The local spin of C in carbon monosulfide from density matrices under an energy cap

Carbon monosulfide, CS, has a bond of 1.53 Å, with z pointing from C to S. Ĥ is the Coulomb Hamiltonian of 10 electrons (12 more are frozen) in 8 orbitals: 5σ² 6σ² 7σ² 2π⁴ of Hartree–Fock (RHF) in cc-pVTZ, and the 3 virtual combinations closest to the STO-3G space. Its rounded integrals define a finite-basis problem, not the continuum one. Energies are in mEh, with totals counted from E(RHF) = −435.353 Eh. The Fock levels are 5σ −1102 (59% on S), 6σ −691 (67% on S), 7σ −469 (78% on C), 2π −463 (72% on S), 3π 158 (72% on C) and 8σ 597 (52% on S). Percentages are uncertified weights of orbitals on atoms and, below, of vectors in excitations i → a of the RHF determinant (only the largest are listed).

ψ is the lowest of 328 ¹A₁ states (in C₂v), and A is the local spin of C, S² of the electrons in its valence atomic orbitals. Operators are projected on these states. Atomic orbitals are the valence STO-3G functions, projected on the active orbitals and Löwdin-orthogonalized. Enclose ⟨A⟩ in ψ by semidefinite programs over the 352 elements of the one- and two-electron density matrices, given the electron number N, the spin S and an upper bound U on the energy. Bounds are rounded outwards. Widths are taken from the printed bounds; other table entries, intermediate steps and diagnostics use unrounded values.

On the ¹A₁ states, verified factorizations give A₋ = 0 ≤ A ≤ A₊ = 3.75. Every state has ⟨O†O⟩ ≥ 0 for O ~ aa (D), a†a† (Q) and a†a (G), and ⟨O†O + OO†⟩ ≥ 0 for aaa (T1) and a†aa (T2). For O ~ a†a that keep its spin and spatial symmetry, the eigenstate ψ also obeys 8 Brillouin equations ⟨[Ĥ, O]⟩ = 0 (B) and, being the lowest, stability, ⟨[O†, [Ĥ, O]]⟩ ≥ 0 (St). So ⟨A⟩ lies between the extremes of A over all density matrices that pass these tests and have ⟨Ĥ⟩ ≤ U; no gap is needed. With U = −97.85, from full CI, verified dual solutions give these intervals, whose widths are in units of 0.266, the distance from RHF's 0.978 to the uncertified true 1.244:
conditions | largest block | seconds | energy ≥ | ⟨A⟩ | width
D and occupations ≤ 2 | 16 | 0.37 | −4672 | [−7.51, 10.43] | 67
DQ | 16 | 0.48 | −547 | [0.04, 2.74] | 10
DQG | 24 | 1.1 | −107.1 | [1.05, 1.56] | 1.9
DQG + B | 24 | 1.1 | −107.1 | [1.06, 1.54] | 1.8
DQG + T1 + T2 | 160 | 27 | −98.38 | [1.19, 1.31] | 0.45
DQG + T1 + T2 + B | 160 | 27 | −98.38 | [1.19, 1.31] | 0.45

B removes 5.9% of the DQG width. It cannot raise the energy bound, since the relaxed set is closed under orbital rotations. T1 and T2 take the distance from that bound to U from 9.25 to 0.53, for which a square-root law predicts a width of 0.51×√(0.53/9.25) ≈ 0.12; it is 0.12. Keeping occupations between 0 and 2, DQG + B gives [1.04, 1.55] without D, [0.86, 1.96] without Q and [0.05, 2.71] without G.

On states of this N and S, with the squares O†O sorted by O's spin, the DQG certificates read, with rounded multipliers, A − 1.05 ⪰ 0.0148(U − Ĥ) + squares, whose mean in ψ includes 32% from singlet G, 28% from triplet G and 20% from triplet Q; and 1.56 − A ⪰ 0.0122(U − Ĥ) + squares, whose mean in ψ includes 39% from singlet G, 32% from triplet G and 25% from singlet Q. DQG's extreme one-electron density matrices (uncertified) differ most in:
element | at the minimum | in ψ | at the maximum
2π–3π | 0.013 | 0.048 | 0.095
3π (one orbital) | 0.066 | 0.068 | 0.122
2π (one orbital) | 1.955 | 1.948 | 1.900
7σ–8σ | −0.022 | −0.047 | −0.076
The minimum has |⟨[Ĥ, O]⟩| = 37 for the rotation of 2π into 3π, and a violated doublet T2 condition, led by a†(3π) a(3π) a(3π). The maximum has |⟨[Ĥ, O]⟩| = 61 for the rotation of 2π into 3π, and a violated doublet T2 condition, led by a†(2π) a(2π) a(3π).

Looser caps give these intervals, beside the extremes over genuine states under the same cap:
cap U | all ¹A₁ states (uncertified) | DQG | DQG + B | DQG + B + St
none | – | [A₋, 4.51] | [A₋, 4.50] | [A₋, 4.50]
0 (RHF) | [0.63, 2.10] | [0.56, 2.19] | [0.58, 2.13] | [0.58, 2.13]
−89.4 (CISD) | [1.04, 1.47] | [0.95, 1.64] | [0.96, 1.62] | [0.96, 1.62]
−97.85 (full CI) | [1.239, 1.249] | [1.05, 1.56] | [1.06, 1.54] | [1.06, 1.54]

The RHF value, 0.978, is first excluded by DQG, and DQG + T1 + T2 proves that correlation in this space raises ⟨A⟩ by 0.21 to 0.34.